Concavity in a coupling for a lattice exciton on two triangles that share a side

The bonds ⟨ij⟩ are 1–2, 1–3, 2–3, 2–4, 3–4. An electron hops with amplitude −t and a hole with −t′. They have energy U on the same site and V on bonded sites. Bound the lowest eigenvalue E(U) over the whole range given, and at its midpoint the ground-state mean O of dH/dU, which is the projector on sharing a site.
  (a) t = 1; t′ = 2; V = −2; −13 ≤ U ≤ −11
  (b) t = 1; t′ = 4 on 2–3 and 2 elsewhere; V = −2; −4 ≤ U ≤ −2
  (c) t = 1; t′ = 1; V = 0; −13 ≤ U ≤ −11
  (d) t = 1 on 2–3 and 2 elsewhere; t′ = 4; V = −1; −5 ≤ U ≤ −3

Bounds are rounded outwards (lower ones down, upper ones up). Percentages come from the rounded numbers as printed.

(a) Let ψ depend on the particles' sites, in the order named. No off-diagonal element is positive, so by Perron–Frobenius some ground state is nonnegative and has every symmetry. Up to the site permutations (1 4) and (2 3), the amplitudes (with their weights) are ψ₁ on [1,1] (2), ψ₂ on [1,2] (4), ψ₃ on [1,4] (2), ψ₄ on [2,1] (4), ψ₅ on [2,2] (2), ψ₆ on [2,3] (2). The weight w counts the configurations that share an amplitude. H is symmetric for the squared norm Σ wψ², and ⟨H⟩ = Σ wψ(Hψ)/Σ wψ². On the amplitudes, H acts as
  (Hψ)₁ = Uψ₁ − 4ψ₂ − 2ψ₄
  (Hψ)₂ = −2ψ₁ − 4ψ₂ − 2ψ₃ − ψ₅ − ψ₆
  (Hψ)₃ = −4ψ₂ − 2ψ₄
  (Hψ)₄ = −ψ₁ − ψ₃ − 3ψ₄ − 2ψ₅ − 2ψ₆
  (Hψ)₅ = −2ψ₂ − 4ψ₄ + Uψ₅ − 3ψ₆
  (Hψ)₆ = −2ψ₂ − 4ψ₄ − 3ψ₅ − 2ψ₆

For any positive ψ, the lowest level is a weighted average of the entry-by-entry ratios Hψ/ψ, as the overlap of ψ with that nonnegative ground state shows. So the least ratio is a lower bound (Barta). Barta's bound at the two ends:
  at U = −13, ψ = (35, 14, 6, 16, 59, 20) gives Hψ = (−543, −217, −88, −247, −919, −309) and E ≥ −919/59 ≥ −15.58
  at U = −11, ψ = (35, 17, 8, 19, 59, 24) gives Hψ = (−491, −237, −106, −266, −831, −335) and E ≥ −831/59 ≥ −14.09
A minimum of linear functions is concave, so in between E lies above the chord through these bounds: E ≥ −5.895 + 0.745U.

The trial state (6, 3, 1, 3, 11, 4) gives
  E ≤ [−216 − 492 − 36 − 552 − 660 − 472 + (72 + 242)U]/(72 + 36 + 2 + 36 + 242 + 32) = (−2428 + 314U)/420,
so −14.835 ≤ E(−12) ≤ −14.75. The midpoint's ground state is a trial state at both ends, so E(midpoint ± s) ≤ E(midpoint) ± sO. Thus (−14.09 + 14.75) ≤ O ≤ (−14.75 + 15.58), or 0.660 ≤ O ≤ 0.830. Numerically (uncertified) E(−12) ≈ −14.767 and O ≈ 0.750, so the range is 23% of |O|.

(b) Now
  (Hψ)₁ = Uψ₁ − 4ψ₂ − 2ψ₄
  (Hψ)₂ = −2ψ₁ − 6ψ₂ − 2ψ₃ − ψ₅ − ψ₆
  (Hψ)₃ = −4ψ₂ − 2ψ₄
  (Hψ)₄ = −ψ₁ − ψ₃ − 3ψ₄ − 2ψ₅ − 2ψ₆
  (Hψ)₅ = −2ψ₂ − 4ψ₄ + Uψ₅ − 5ψ₆
  (Hψ)₆ = −2ψ₂ − 4ψ₄ − 5ψ₅ − 2ψ₆

Barta's bound at the two ends:
  at U = −4, ψ = (23, 30, 15, 26, 50, 43) gives Hψ = (−264, −349, −172, −302, −579, −500) and E ≥ −349/30 ≥ −11.64
  at U = −2, ψ = (17, 27, 14, 22, 36, 36) gives Hψ = (−186, −296, −152, −241, −394, −394) and E ≥ −296/27 ≥ −10.97
The chord gives E ≥ −10.3 + 0.335U.

The trial state (7, 10, 5, 8, 14, 13) gives
  E ≤ [−784 − 4440 − 560 − 2880 − 3276 − 3848 + (98 + 392)U]/(98 + 400 + 50 + 256 + 392 + 338) = (−15788 + 490U)/1534,
so −11.305 ≤ E(−3) ≤ −11.25. The ends then give (−10.97 + 11.25) ≤ O ≤ (−11.25 + 11.64), or 0.280 ≤ O ≤ 0.390. Numerically E(−3) ≈ −11.254 and O ≈ 0.325, so the range is 34% of |O|.

(c) Now
  (Hψ)₁ = Uψ₁ − 2ψ₂ − 2ψ₄
  (Hψ)₂ = −ψ₁ − ψ₂ − ψ₃ − ψ₅ − ψ₆
  (Hψ)₃ = −2ψ₂ − 2ψ₄
  (Hψ)₄ = −ψ₁ − ψ₃ − ψ₄ − ψ₅ − ψ₆
  (Hψ)₅ = −2ψ₂ − 2ψ₄ + Uψ₅ − 2ψ₆
  (Hψ)₆ = −2ψ₂ − 2ψ₄ − 2ψ₅

Barta's bound at the two ends:
  at U = −13, ψ = (30, 7, 3, 7, 48, 9) gives Hψ = (−418, −97, −28, −97, −670, −124) and E ≥ −335/24 ≥ −13.96
  at U = −11, ψ = (32, 9, 3, 9, 53, 12) gives Hψ = (−388, −109, −36, −109, −643, −142) and E ≥ −643/53 ≥ −12.14
The chord gives E ≥ −2.13 + 0.91U.

The trial state (8, 2, 1, 2, 14, 3) gives
  E ≤ [−128 − 224 − 16 − 224 − 392 − 216 + (128 + 392)U]/(128 + 16 + 2 + 16 + 392 + 18) = (−1200 + 520U)/572,
so −13.050 ≤ E(−12) ≤ −13. The ends then give (−12.14 + 13) ≤ O ≤ (−13 + 13.96), or 0.860 ≤ O ≤ 0.960. Numerically E(−12) ≈ −13.019 and O ≈ 0.908, so the range is 11% of |O|.

(d) Now
  (Hψ)₁ = Uψ₁ − 8ψ₂ − 4ψ₄
  (Hψ)₂ = −4ψ₁ − 5ψ₂ − 4ψ₃ − 2ψ₅ − 2ψ₆
  (Hψ)₃ = −8ψ₂ − 4ψ₄
  (Hψ)₄ = −2ψ₁ − 2ψ₃ − 2ψ₄ − 4ψ₅ − 4ψ₆
  (Hψ)₅ = −4ψ₂ − 8ψ₄ + Uψ₅ − 5ψ₆
  (Hψ)₆ = −4ψ₂ − 8ψ₄ − 5ψ₅ − ψ₆

Barta's bound at the two ends:
  at U = −5, ψ = (29, 29, 20, 27, 42, 34) gives Hψ = (−485, −493, −340, −456, −712, −576) and E ≥ −17
  at U = −3, ψ = (28, 32, 23, 29, 41, 37) gives Hψ = (−456, −520, −372, −472, −668, −602) and E ≥ −668/41 ≥ −16.30
The chord gives E ≥ −15.25 + 0.35U.

The trial state (10, 11, 8, 10, 15, 13) gives
  E ≤ [−2560 − 8052 − 2048 − 6720 − 5670 − 5512 + (200 + 450)U]/(200 + 484 + 128 + 400 + 450 + 338) = (−30562 + 650U)/2000,
so −16.650 ≤ E(−4) ≤ −16.58. The ends then give (−16.3 + 16.58) ≤ O ≤ (−16.58 + 17), or 0.280 ≤ O ≤ 0.420. Numerically E(−4) ≈ −16.584 and O ≈ 0.330, so the range is 42% of |O|.